Anticommutation bounds for the Kitaev model in a field on a 16-site fragment of the honeycomb lattice

With Pauli matrices X, Y, Z on 16 sites, H is the sum of
2XᵢXⱼ on i–j = 3–6, 5–9, 8–11, 10–13, 12–14, 15–16
YᵢYⱼ on i–j = 1–3, 2–5, 4–8, 9–10, 11–12, 14–15
2ZᵢZⱼ on i–j = 2–3, 4–5, 6–10, 7–8, 9–12, 13–15
−Zᵢ on every site
Bound its lowest eigenvalue E₀.

Bounds, including those on the stars' eigenvalues, are rounded outwards (lower ones down, upper ones up). Percentages come from the printed bounds.

The 34 terms alone give E₀ ≥ −12×2 − 22×1 = −46. If strings P anticommute in pairs, (Σ cP)² = Σ c². Split H into such groups, and add up their minima:
  2X₃X₆ + Y₁Y₃ + 2Z₂Z₃ ≥ −3
  2X₅X₉ + Y₂Y₅ + 2Z₄Z₅ ≥ −3
  2X₈X₁₁ + Y₄Y₈ + 2Z₇Z₈ ≥ −3
  2X₁₀X₁₃ + Y₉Y₁₀ + 2Z₆Z₁₀ ≥ −3
  2X₁₂X₁₄ + Y₁₁Y₁₂ + 2Z₉Z₁₂ ≥ −3
  2X₁₅X₁₆ + Y₁₄Y₁₅ + 2Z₁₃Z₁₅ ≥ −3
  the 16 terms left, one by one, ≥ −16
So E₀ ≥ −6×3 − 16×1 ≥ −34.000.

Halving some terms between two groups does better:
  X₃X₆ + 0.5Y₁Y₃ + 2Z₂Z₃ ≥ −√5.25
  X₃X₆ + 0.5Y₁Y₃ − Z₃ ≥ −1.5
  X₅X₉ + 0.5Y₂Y₅ + 2Z₄Z₅ ≥ −√5.25
  X₅X₉ + 0.5Y₂Y₅ − Z₅ ≥ −1.5
  X₈X₁₁ + 0.5Y₄Y₈ + 2Z₇Z₈ ≥ −√5.25
  X₈X₁₁ + 0.5Y₄Y₈ − Z₈ ≥ −1.5
  X₁₀X₁₃ + 0.5Y₉Y₁₀ + 2Z₆Z₁₀ ≥ −√5.25
  X₁₀X₁₃ + 0.5Y₉Y₁₀ − Z₁₀ ≥ −1.5
  X₁₂X₁₄ + 0.5Y₁₁Y₁₂ + 2Z₉Z₁₂ ≥ −√5.25
  X₁₂X₁₄ + 0.5Y₁₁Y₁₂ − Z₁₂ ≥ −1.5
  X₁₅X₁₆ + 0.5Y₁₄Y₁₅ + 2Z₁₃Z₁₅ ≥ −√5.25
  X₁₅X₁₆ + 0.5Y₁₄Y₁₅ − Z₁₅ ≥ −1.5
  the 10 terms left, one by one, ≥ −10
So E₀ ≥ −6×√5.25 − 6×1.5 − 10×1 ≥ −32.748.

Or split H into stars, each with the field on a site and half of each of its bonds. Their lowest eigenvalues are at least −1.119 for {1}, −2.062 for {2,4}, −2.292 for {3,5,8,9,10,12,15}, −2.237 for {6,13}, −2 for {7}, −1.5 for {11,14} and −1.415 for {16}, so E₀ ≥ −32.176.

From above, take a stabilizer state with Z₁ = Z₃ = Z₄ = Z₇ = Z₁₀ = Z₁₁ = Z₁₃ = Z₁₆ = +1 and X₅X₉ = X₁₂X₁₄ = Z₂Z₃ = Z₆Z₁₀ = Z₇Z₈ = Z₁₃Z₁₅ = −1. Then Z₂ = Z₂Z₃·Z₃ = −1 (frustrated), Z₆ = Z₆Z₁₀·Z₁₀ = −1 (frustrated), Z₈ = Z₇Z₈·Z₇ = −1 (frustrated) and Z₁₅ = Z₁₃Z₁₅·Z₁₃ = −1 (frustrated). The other 16 terms average 0, as each anticommutes with one of these (X₃X₆ with Z₃, X₈X₁₁ with Z₁₁, X₁₀X₁₃ with Z₁₀, X₁₅X₁₆ with Z₁₆, Y₁Y₃ with Z₁, Y₂Y₅ with X₅X₉, Y₄Y₈ with Z₄, Y₉Y₁₀ with Z₁₀, …). So E₀ ≤ −6×2 − 8×1 + 4×1 = −16.

A Lanczos vector on 65,536 states certifies E₀ ≤ −21.36957. Relative to that upper bound, the groups are 53% off, the stars 51% and the stabilizer state 25%. A moment bound minimizes ⟨H⟩ requiring only ⟨O†O⟩ ≥ 0, for O in the span of 1 and:
  the 48 single Paulis (204 moments after symmetry): E₀ ≥ −31.521, 48% off
  the 34 terms, knowing only which anticommute (Lovász): E₀ ≥ −31.505, 47% off
  the terms, with their true products (526 moments, 0.1 s): E₀ ≥ −22.954, 7.4% off
  + all strings on a site or bond (2155 moments, 4 s): E₀ ≥ −21.933, 2.6% off
  + products of touching terms (2889 moments, 9 s): E₀ ≥ −21.588, 1.0% off

Uncertified means of each type of term:
term | Lovász | last relaxation | a ground state
XX | −0.438 | −0.667 | −0.672
YY | −0.221 | −0.334 | −0.287
ZZ | −0.872 | −0.549 | −0.541
Z | 0.904 | 0.311 | 0.318